Ising model on the simple cubic lattice, with J₁, J₂, J₃, J₅ and J₆

The infinite simple cubic lattice consists of the integer points (x, y, z), with metric R² = x² + y² + z². Each site has a spin σ = ±1, and H = Σ J σᵢσⱼ, counting each pair once, with couplings labelled by symmetry class.

class | R² | example | pairs per site
1 | 1 | (0,0,0) to (1,0,0) | 3
2 | 2 | (0,0,0) to (1,1,0) | 6
3 | 3 | (0,0,0) to (1,1,1) | 4
5 | 5 | (0,0,0) to (2,1,0) | 12
6 | 6 | (0,0,0) to (2,1,1) | 12

Bound the ground-state energy per site, E₀, for (J₁, J₂, J₃, J₅, J₆) = (3, 1, −1, 1, 1), (−4, 3, 2, 1, 1) and (3, −2, 2, −1, 3).

With spatial averages C = ⟨σᵢσⱼ⟩, the energy per site is E = 3J₁C₁ + 6J₂C₂ + 4J₃C₃ + 12J₅C₅ + 12J₆C₆. An inequality that holds in every state of a small cluster can be averaged over all the cluster's symmetry images. That makes it a linear constraint on these moments in any configuration, periodic or not. Below, a, b, c, … are the values on a cluster's sites, in order, and brackets give the classes of their pairs. Each step adds a constraint that the last optimum violates, and minimizes E again. The steps were picked from a wider search, with the final certificate known.

For (3, 1, −1, 1, 1), E = 9C₁ + 6C₂ − 4C₃ + 12C₅ + 12C₆. Term by term, E ≥ −43 at the moments (C₁, C₂, C₃, C₅, C₆) = (−1, −1, 1, −1, −1).
On the right triangle a (0,0,0), b (2,1,0), c (0,0,1) [ac in class 1; ab in 5; bc in 6], ⟨(a+b+c)²⟩ = 3 + 2C₁ + 2C₅ + 2C₆ ≥ 1, as the sum is odd, so L₁ = 1 + C₁ + C₅ + C₆ ≥ 0. It was −2 at the last optimum; now linear programming gives E ≥ −25 at (1, −1, 1, −1, −1).
On the equilateral triangle a (1,0,0), b (0,1,0), c (0,0,1) [all pairs in class 2], (a+b+c)² ≥ 1 gives L₂ = 1 + 3C₂ ≥ 0. It was −2; now E ≥ −21 at (1, −1/3, 1, −1, −1).
On (0,0,0), (1,2,0), (2,0,1) [ab, ac in 5; bc in 6], (a+b+c)² ≥ 1 gives L₃ = 1 + 2C₅ + C₆ ≥ 0. It was −2; now E ≥ −18 at (0, −1/3, 1, 0, −1).
On (0,0,0), (2,1,0), (1,0,1) [ac in 2; bc in 3; ab in 5], (a−b+c)² ≥ 1 gives L₄ = 1 + C₂ − C₃ − C₅ ≥ 0. It was −1/3; now E ≥ −17 at (−1/3, −1/3, 1, −1/3, −1/3).
The certificate is E + 17 = 9L₁ + L₂ + 3L₃ + 3L₄ + (1 − C₃), in which no term is negative. From above, a search of periodic cells suggests σ = −1 only where y + z ≡ 0 mod 2 (2-site cell). Per cell 4 of 6, 8 of 12, 0 of 8, 16 of 24 and 16 of 24 pairs are antiparallel, which matches the optimum, so E₀ = −17.
Relative to the ordering energy (a uniformly random configuration’s energy minus this one’s), 17, the gap went 153%, 47%, 24%, 5.9%, 0, and dropping one constraint reopens it to 51% (L₁), 12% (L₂), 24% (L₃) or 5.9% (L₄). For general couplings the multipliers are 3J₁ on L₁, J₁ + 2J₂ + 4J₅ − 8J₆ on L₂, 12J₆ − 3J₁ on L₃, 24J₆ − 3J₁ − 12J₅ on L₄ and 3J₁ − 4J₃ + 12J₅ − 24J₆ on (1 − C₃). Varying J₃ alone, the proof holds for J₃ ≤ −3/4.

For (−4, 3, 2, 1, 1), E = −12C₁ + 18C₂ + 8C₃ + 12C₅ + 12C₆. With L₁ to L₄, E ≥ −38 at (1, −1/3, −1, 0, −1).
On (0,0,0), (1,2,0), (2,1,1) [bc in 3; ab in 5; ac in 6], (a+b+c)² ≥ 1 gives L₅ = 1 + C₃ + C₅ + C₆ ≥ 0. It was −1; now E ≥ −30 at (1, −1/3, 0, 0, −1).
On (0,0,0), (1,0,0), (0,1,0) [ab, ac in 1; bc in 2], (b+c−a)² ≥ 1 gives L₆ = 1 − 2C₁ + C₂ ≥ 0. It was −4/3; now E ≥ −22 at (1/3, −1/3, 0, 0, −1).
On (1,2,0), (0,0,1), (2,1,2) [all pairs in class 6], (a+b+c)² ≥ 1 gives L₇ = 1 + 3C₆ ≥ 0. It was −2; now E ≥ −62/3 at (1/3, −1/3, −1/3, −1/3, −1/3).
On a (0,0,−1), b (0,−1,0), c (2,0,0), d (1,1,0), e (1,0,1) [ab, cd, ce, de in 2; ad, be in 3; ac, ae, bc, bd in 5], ⟨(a+b+c+d+e)²⟩ = 5 + 8C₂ + 4C₃ + 8C₅ ≥ 1, so L₈ = 1 + 2C₂ + C₃ + 2C₅ ≥ 0. It was −2/3; now E ≥ −18 at (1/3, −1/3, −1, 1/3, −1/3).
The certificate is E + 18 = 6L₆ + 4L₇ + 6L₈ + 2(1 + C₃). Take σ = −1 only where z ≡ 0 mod 2 (2-site cell). Per cell 2 of 6, 8 of 12, 8 of 8, 8 of 24 and 16 of 24 pairs are antiparallel, which matches the optimum, so E₀ = −18.
Relative to the ordering energy, 18, the gap went 111%, 67%, 22%, 15%, 0, and dropping one constraint reopens it to 44% (L₆), 22% (L₇) or 15% (L₈). The simpler choice of σ = +1 everywhere has moments (1, 1, 1, 1, 1), so the certificate's nonzero terms are L₇ = 4, L₈ = 6 and 1 + C₃ = 2, and it lies 4·4 + 6·6 + 2·2 = 56 above the lower bound.

For (3, −2, 2, −1, 3), E = 9C₁ − 12C₂ + 8C₃ − 12C₅ + 36C₆. With L₁ to L₈, E ≥ −53 at (−1, 1, −1, 1, −1/3).
On (0,0,0), (1,0,0), (2,1,0) [ab in 1; bc in 2; ac in 5], (a+b−c)² ≥ 1 gives L₉ = 1 + C₁ − C₂ − C₅ ≥ 0. It was −2; now E ≥ −35 at (1, 1, −1, 1, −1/3).
On the sites of L₄, (b+c−a)² ≥ 1 gives L₁₀ = 1 − C₂ + C₃ − C₅ ≥ 0. It was −2; now E ≥ −29 at (−1, −1/3, −1, 1/3, −1/3).
On (0,0,0), (1,0,0), (2,1,1) [ab in 1; bc in 3; ac in 6], (a+b+c)² ≥ 1 gives L₁₁ = 1 + C₁ + C₃ + C₆ ≥ 0. It was −4/3; now E ≥ −77/3 at (−1/3, 1, −1/3, −1/3, −1/3).
On (1,0,0), (2,1,0), (0,0,1) [ab, ac in 2; bc in 6], (b+c−a)² ≥ 1 gives L₁₂ = 1 − 2C₂ + C₆ ≥ 0. It was −4/3, but (−1/3, 1/3, −1/3, 1/3, −1/3) still reaches −77/3.
On a (0,−1,0), b (1,0,0), c (2,0,0), d (1,0,1), e (0,1,1) [bc, bd in 1; ab, cd, de in 2; ad, be in 3; ac, ae in 5; ce in 6], ⟨(b+c+e−a−d)²⟩ = 5 − 6C₂ + 4C₃ − 4C₅ + 2C₆ ≥ 1, so L₁₃ = 2 − 3C₂ + 2C₃ − 2C₅ + C₆ ≥ 0. It was −2/3, but (−1/3, −1/3, −1/3, 1, −1/3) still reaches −77/3.
On a (0,−1,−1), b (1,0,0), c (2,0,0), d (1,1,0), e (0,0,1) [bc, bd in 1; be, cd in 2; ab, de in 3; ae, ce in 5; ac, ad in 6], ⟨(a+b+c+d−e)²⟩ = 5 + 4C₁ − 4C₅ + 4C₆ ≥ 1, so L₁₄ = 1 + C₁ − C₅ + C₆ ≥ 0. It was −2/3; now E ≥ −143/6 at (−1/2, 1/3, −1/6, 1/6, −1/3).
On a (0,0,0), b (1,1,0), c (1,2,0), d (2,0,1), e (0,1,2), add these lines, whose means follow the arrows:
  bc → C₁
  −ab → −C₂
  bd → C₃
  be − (ac + ad + ae) → −2C₅
  cd + ce + de → 3C₆
Over 2⁵ states the least sum is −2, so L₁₅ = 2 + C₁ − C₂ + C₃ − 2C₅ + 3C₆ ≥ 0. It was −1/3; now E ≥ −22 at (−2/3, 1/3, 0, 0, −1/3).
The certificate is E + 22 = (19/4)L₇ + L₉ + (5/2)L₁₁ + (11/4)L₁₂ + (11/2)L₁₅. Take σ = −1 only where 2x + 2y + z ≡ 0, 1 mod 4 (4-site cell). Per cell 10 of 12, 8 of 24, 8 of 16, 24 of 48 and 32 of 48 pairs are antiparallel, which matches the optimum, so E₀ = −22.
Relative to the ordering energy, 22, the gap went 141%, 59%, 32%, 17%, 17%, 17%, 8.3%, 0, and dropping one constraint reopens it to 27% (L₇), 2.3% (L₁₁), 5.6% (L₁₂) or 8.3% (L₁₅). Dropping just L₉ costs nothing. As C₅ = (1/4)L₇ + (1/2)L₁₁ + (1/4)L₁₂ − (1/2)L₁₅, any configuration within ε of E₀ has −(1/11)ε ≤ C₅ ≤ (1/5)ε.

The searches whose results were kept took 0.06 s, with candidate clusters and inequalities already listed.